LiHe₂⁶⁺ as a symmetric line: a lower bound from the local energy, built term by term

An electron moves around these fixed nuclei, with positions (x, y, z) in bohr:
  1: charge 3 at (0, 0, 0)
  2: charge 2 at (0, 0, 0.6)
  3: charge 2 at (0, 0, −0.6)
E is the ground-state energy. In atomic units, without the constant repulsion between the nuclei, H = −∇²/2 + V, where V is the sum over the nuclei of −(charge)/(distance from the nucleus). Write Δ for ∇².
A variational calculation with many Gaussians gives E ≈ −11.019 (computed). The task is to prove a lower bound without a basis set.

Terms that are alike share a coefficient, and are written as sums:
  Σ is over all the nuclei
  Σ_A is over nucleus 1
  Σ_B is over nuclei 2 and 3
  Σ_K is over the pairs (1, 2) and (1, 3), 0.60 apart
  Σ_L is over the pair (2, 3), 1.2 apart
  Σ_T is over the triple (1, 2, 3)
Inside a sum, a, b and d are the electron's distances from the first, second and third nucleus. So |∇a| = 1 and Δa = 2/a, and c = ∇a·∇b is the cosine of the angle between the directions to the two nuclei. Also r² = x² + y² + z².

The local energy of φ = exp(−S) is
  W = Hφ/φ = V + ΔS/2 − |∇S|²/2.
For any state ψ, integration by parts gives ⟨ψ|H − W|ψ⟩ = ∫|∇ψ − ψ∇φ/φ|²/2 ≥ 0, so E ≥ inf W (Barta's inequality). Here S must be finite inside the region. It may have cusps, but no kink across a surface, which would add a delta function to W. W is concave in the coefficients of S, so optimizing them is a convex problem with one constraint for each configuration, and only a few constraints are active. Adding a multiple of f to S changes W at the rate Δf/2 − ∇S·∇f. It can raise the best bound by at most its coefficient times the sum of these rates, weighted by the active constraints' Lagrange multipliers. Limits are for ε → 0⁺. Where W diverges, the constraint is that its leading coefficient is not negative, and the rates are those of that coefficient. The rates use the printed coefficients. Multipliers and optimized values are only computed. The multipliers add up to 1, apart from those where W diverges, and negligible ones are left out. “Proved” means that W ≥ the bound was verified for all configurations by interval arithmetic on boxes, with 1/r as a coordinate far away, and with each pole bounded through its coefficient. Proved bounds are rounded down, and the gaps and their percentages come from the bounds and E as printed.

Start with S = α Σ_A(a) + β Σ_B(a), a product of orbitals on all the nuclei. W's poles at the nuclei must not be negative, so α ≥ 3 and β ≥ 2. But far away all the ∇a are parallel, so |∇S|² tends to at least 49, and the best bound is only −49/2. S needs each cusp only near its own nucleus.

Each new term comes from a scan of simple ones, with additive constants sized from the variational calculation. Every candidate in turn is added, with all the coefficients roughly optimized, and one is picked by how close its bound comes to the computed E, with a penalty for a long formula. The other candidates shown are sampled afterwards, favouring those that gain, but leaving out any that beat it or nearly tie. Pairs of the candidates shown are tried too, though some may be skipped. A pair is kept only if it looks clearly better than those tried that include the term picked and have no tiny coefficient. The search also tries dropping a term that it added earlier, or changing any additive constant in it. These tries are reported only when they are adopted.

Round 1. About 140 candidates are tried for a term γf, including these:
  f = Σ_K((a − b)²), Δf = Σ_K(12 − 4a/b − 4b/a − 4c).
  f = Σ_K((a − b)⁴), Δf = Σ_K(8(a − b)³/a − 8(a − b)³/b + 24(1 − c)(a − b)²).
  f = ln(Σ(1/(2 + a)²)), for which, with m for the sum, ∇m = Σ((−2/(2 + a)³)∇a), Δm = Σ(6/(2 + a)⁴ − 4/(a(2 + a)³)) and Δf = Δm/m − |∇m|²/m².
  f = Σ_T(abd/(a + b + d)²).
  f = Σ_K(ab/(0.5 + a + b)), Δf = Σ_K(2a/(b(0.5 + a + b)) + 2b/(a(0.5 + a + b)) + 2c/(0.5 + a + b) − 2a(2 + c)/(0.5 + a + b)² − 2b(2 + c)/(0.5 + a + b)² + 4ab(1 + c)/(0.5 + a + b)³).
  f = ln(5 Σ_A(exp(−2.5a)) + Σ_B(exp(−2.5a))).
  f = Σ_A(√(0.5 + a²)), Δf = Σ_A(3/√(0.5 + a²) − a²/((0.5 + a²)√(0.5 + a²))).
With all the coefficients optimized again:
  f | best γ | bound
  Σ_K((a − b)²) | −0.65 | −11.90
  Σ_K((a − b)⁴) | −1.0 | −13.39
  ln(Σ(1/(2 + a)²)) | −5.5 | −12.28
  Σ_T(abd/(a + b + d)²) | 9.5 | −12.67
  Σ_K(ab/(0.5 + a + b)) | 3.4 | −12.62
  ln(5 Σ_A(exp(−2.5a)) + Σ_B(exp(−2.5a))) | −1.7 | −11.24
  Σ_A(√(0.5 + a²)) | −4.4 | −12.97
Keep ln(5 Σ_A(exp(−2.5a)) + Σ_B(exp(−2.5a))), so that S = α Σ_A(a) + β Σ_B(a) + γ ln(5 Σ_A(exp(−2.5a)) + Σ_B(exp(−2.5a))).
With γ = −1.7, β = 0.44 and α = −0.9, E ≥ −11.24 is proved, which leaves a gap of 0.22 to the computed E.
At the optimum, the active constraints are:
  (1) (0.3, 0, 0.4), 0.36 from nucleus 2: multiplier 1
  (2) (ε, 0, 0), on nucleus 1: εW → α − 2.3γ − 3 (to three digits), multiplier 0.95

Round 2. About 130 candidates are tried for a term δf, including these:
  f = Σ_K(ln(a² + b²)), Δf = Σ_K(12/(a² + b²) − 4a²/(a² + b²)² − 4b²/(a² + b²)² − 8abc/(a² + b²)²).
  f = ln(0.7 Σ_A(exp(−4a)) + Σ_B(exp(−4a))).
  f = ln(1.5 Σ_A(exp(−3a)) + Σ_B(exp(−3a))).
  f = ln(0.7 Σ_A(exp(−3a)) + Σ_B(exp(−3a))).
  f = z²/(0.5 + r²)², Δf = 2/(0.5 + r²)² − 28z²/(0.5 + r²)³ + 24r²z²/(0.5 + r²)⁴.
  f = Σ_K(b/(1 + a)), Δf = Σ_K(2/(b(1 + a)) − 2b/(a(1 + a)²) − 2c/(1 + a)² + 2b/(1 + a)³).
With all the coefficients optimized again:
  f | rates at (1), (2) | weighted sum | best δ | bound
  Σ_K(ln(a² + b²)) | −3.9, 0 | −3.9 | −0.020 | −11.159
  ln(0.7 Σ_A(exp(−4a)) + Σ_B(exp(−4a))) | 0.67, −3.2 | −2.4 | −0.050 | −11.150
  ln(1.5 Σ_A(exp(−3a)) + Σ_B(exp(−3a))) | 1.7, −2.5 | −0.68 | −0.19 | −11.151
  ln(0.7 Σ_A(exp(−3a)) + Σ_B(exp(−3a))) | 0.50, −2.0 | −1.4 | −0.078 | −11.162
  z²/(0.5 + r²)² | −2.2, 0 | −2.2 | −0.029 | −11.197
  Σ_K(b/(1 + a)) | 0.61, −1.2 | −0.53 | −0.47 | −11.125
Keep Σ_K(b/(1 + a)), so that S = α Σ_A(a) + β Σ_B(a) + γ ln(5 Σ_A(exp(−2.5a)) + Σ_B(exp(−2.5a))) + δ Σ_K(b/(1 + a)).
With δ = −0.47, γ = −1.4, β = 0.86 and α = −0.644, E ≥ −11.129 is proved, which leaves a gap of 0.11.
At the optimum, the active constraints are:
  (1) (0.21, 0, 0), 0.21 from nucleus 1: multiplier 0.53
  (2) (0.29, 0, 0.51), 0.30 from nucleus 2: multiplier 0.42
  (3) (0, 0, 1.13), 0.53 from nucleus 2: multiplier 0.05

Round 3. About 130 candidates are tried for a term ηf, including these:
  f = Σ_L(ln(a + b)), Δf = Σ_L(2/(a(a + b)) + 2/(b(a + b)) − 2(1 + c)/(a + b)²).
  f = z²/√(0.05 + r²), Δf = −7z²/((0.05 + r²)√(0.05 + r²)) + 3r²z²/((0.05 + r²)²√(0.05 + r²)) + 2/√(0.05 + r²).
  f = ln(Σ(1/(0.3 + a²))), for which, with m for the sum, ∇m = Σ((−2a/(0.3 + a²)²)∇a), Δm = Σ(8a²/(0.3 + a²)³ − 6/(0.3 + a²)²) and Δf = Δm/m − |∇m|²/m².
  f = Σ_K(b/(0.5 + a)), Δf = Σ_K(2/(b(0.5 + a)) − 2b/(a(0.5 + a)²) − 2c/(0.5 + a)² + 2b/(0.5 + a)³).
With all the coefficients optimized again:
  f | rates at (1), (2), (3) | weighted sum | best η | bound
  Σ_L(ln(a + b)) | 0.63, −0.70, −3.2 | −0.12 | −0.20 | −11.106
  z²/√(0.05 + r²) | 3.3, −2.0, −5.3 | 0.64 | 0.011 | −11.121
  ln(Σ(1/(0.3 + a²))) | −1.6, −0.095, 4.7 | −0.65 | −0.12 | −11.067
  Σ_K(b/(0.5 + a)) | −0.099, 1.4, −1.1 | 0.48 | 0.064 | −11.104
Keep ln(Σ(1/(0.3 + a²))), so that S = α Σ_A(a) + β Σ_B(a) + γ ln(5 Σ_A(exp(−2.5a)) + Σ_B(exp(−2.5a))) + δ Σ_K(b/(1 + a)) + η ln(Σ(1/(0.3 + a²))).
With η = −0.12, δ = −0.44, γ = −1.32, β = 0.775 and α = −0.513, E ≥ −11.069 is proved, which leaves a gap of 0.050.
At the optimum, the active constraints are:
  (1) (0.44, 0, 0.47), 0.46 from nucleus 2: multiplier 0.45
  (2) (0.19, 0, 0), 0.19 from nucleus 1: multiplier 0.42
  (3) (0.32, 0, 0), 0.32 from nucleus 1: multiplier 0.08
  (4) (0, 0, 0.5), 0.10 from nucleus 2: multiplier 0.05

Round 4. About 120 candidates are tried for a term ζf, including these:
  f = Σ_K((a − b)⁴).
  f = Σ_T(ln(a² + b² + d²)).
  f = ln(Σ(1/(0.2 + a))), for which, with m for the sum, ∇m = Σ((−1/(0.2 + a)²)∇a), Δm = Σ(2/(0.2 + a)³ − 2/(a(0.2 + a)²)) and Δf = Δm/m − |∇m|²/m².
  f = ln(Σ(1/(1 + a²))), for which, with m for the sum, ∇m = Σ((−2a/(1 + a²)²)∇a), Δm = Σ(8a²/(1 + a²)³ − 6/(1 + a²)²) and Δf = Δm/m − |∇m|²/m².
  f = Σ_K(a/(a + b)), Δf = Σ_K(2/(a(a + b)) − 2(2 + c)/(a + b)² − 2a/(b(a + b)²) + 4a(1 + c)/(a + b)³).
  f = Σ_K(ln(0.05 + ab)), Δf = Σ_K(2a/(b(0.05 + ab)) + 2b/(a(0.05 + ab)) + 2c/(0.05 + ab) − a²/(0.05 + ab)² − b²/(0.05 + ab)² − 2abc/(0.05 + ab)²).
With all the coefficients optimized again:
  f | rates at (1), (2), (3), (4) | weighted sum | best ζ | bound
  Σ_K((a − b)⁴) | 0.33, 2.3, 1.7, 0.44 | 1.3 | 0.021 | −11.053
  Σ_T(ln(a² + b² + d²)) | −4.2, 5.4, 0.57, 2.4 | 0.54 | 0.023 | −11.061
  ln(Σ(1/(0.2 + a))) | 2.4, −0.040, 2.1, −16 | 0.43 | 0.026 | −11.061
  ln(Σ(1/(1 + a²))) | 0.96, −0.95, −0.082, −1.8 | −0.064 | −0.071 | −11.066
  Σ_K(a/(a + b)) | −0.83, 1.3, −1.4, −14 | −0.64 | −0.035 | −11.050
  Σ_K(ln(0.05 + ab)) | −11, 2.3, −9.2, 38 | −2.8 | −0.0035 | −11.059
Keep Σ_K(a/(a + b)), so that S = α Σ_A(a) + β Σ_B(a) + γ ln(5 Σ_A(exp(−2.5a)) + Σ_B(exp(−2.5a))) + δ Σ_K(b/(1 + a)) + η ln(Σ(1/(0.3 + a²))) + ζ Σ_K(a/(a + b)).
With ζ = −0.035, η = −0.14, δ = −0.54, γ = −1.32, β = 0.787 and α = −0.5266, E ≥ −11.051 is proved, which leaves a gap of 0.032.
At the optimum, the active constraints are:
  (1) (0.36, 0, 0.35), 0.44 from nucleus 2: multiplier 0.62
  (2) (0.13, 0, 0.01), 0.13 from nucleus 1: multiplier 0.15
  (3) (0, 0, 1.18), 0.58 from nucleus 2: multiplier 0.1
  (4) (0, 0, 0.45), 0.15 from nucleus 2: multiplier 0.07
  (5) (0, 0, 0.12), 0.12 from nucleus 1: multiplier 0.06

Round 5. About 100 candidates are tried for a term κf, including these:
  f = Σ_L(ln(0.5 + (a − b)²)), Δf = Σ_L(4(a − b)/(a(0.5 + (a − b)²)) − 4(a − b)/(b(0.5 + (a − b)²)) + 4(1 − c)/(0.5 + (a − b)²) + 8(a − b)²(c − 1)/(0.5 + (a − b)²)²).
  f = Σ_A(ln(0.05 + a²)), Δf = Σ_A(6/(0.05 + a²) − 4a²/(0.05 + a²)²).
  f = z²/√(0.5 + r²), Δf = −7z²/((0.5 + r²)√(0.5 + r²)) + 3r²z²/((0.5 + r²)²√(0.5 + r²)) + 2/√(0.5 + r²).
  f = Σ_L((a − b)²/(a + b)²), Δf = Σ_L(4(a − b)/(a(a + b)²) − 4(a − b)/(b(a + b)²) + 4(1 − c)/(a + b)² − 4(a − b)²/(a(a + b)³) − 4(a − b)²/(b(a + b)³) + 12(1 + c)(a − b)²/(a + b)⁴).
  f = z²/(0.5 + r²), Δf = 2/(0.5 + r²) − 14z²/(0.5 + r²)² + 8r²z²/(0.5 + r²)³.
  f = Σ_K(ln(a + b)), Δf = Σ_K(2/(a(a + b)) + 2/(b(a + b)) − 2(1 + c)/(a + b)²).
One more from the sample is left out, because its weighted sum of rates is unreliable.
With all the coefficients optimized again:
  f | rates at (1), (2), (3), (4), (5) | weighted sum | best κ | bound
  Σ_L(ln(0.5 + (a − b)²)) | −2.7, 7.6, −1.4, −12, 0.36 | −1.5 | −0.0040 | −11.045
  Σ_A(ln(0.05 + a²)) | −6.3, 25, −6.4, 1.4, 29 | 1.0 | 0.0058 | −11.046
  z²/√(0.5 + r²) | −0.41, 1.4, −5.3, −0.92, 0.35 | −0.62 | −0.030 | −11.041
  Σ_L((a − b)²/(a + b)²) | 0.386, 2.52, 1.46, −14.4, 0.481 | −0.22 | −0.010 | −11.049
  z²/(0.5 + r²) | −0.70, 1.9, −2.5, −2.0, 0.32 | −0.52 | −0.021 | −11.043
  Σ_K(ln(a + b)) | −4.5, 10, −6.8, 15, 20 | 0.28 | 0.0063 | −11.049
Keep z²/√(0.5 + r²), so that S = α Σ_A(a) + β Σ_B(a) + γ ln(5 Σ_A(exp(−2.5a)) + Σ_B(exp(−2.5a))) + δ Σ_K(b/(1 + a)) + η ln(Σ(1/(0.3 + a²))) + ζ Σ_K(a/(a + b)) + κz²/√(0.5 + r²).
With κ = −0.03, ζ = −0.051, η = −0.113, δ = −0.57, γ = −1.286, β = 0.814 and α = −0.421, E ≥ −11.043 is proved, which leaves a gap of 0.024.

In all, S = −0.421 Σ_A(a) + 0.814 Σ_B(a) − 1.286 ln(5 Σ_A(exp(−2.5a)) + Σ_B(exp(−2.5a))) − 0.57 Σ_K(b/(1 + a)) − 0.113 ln(Σ(1/(0.3 + a²))) − 0.051 Σ_K(a/(a + b)) − 0.03z²/√(0.5 + r²)
gives E ≥ −11.043. The gap is 0.22% of the binding energy, −E.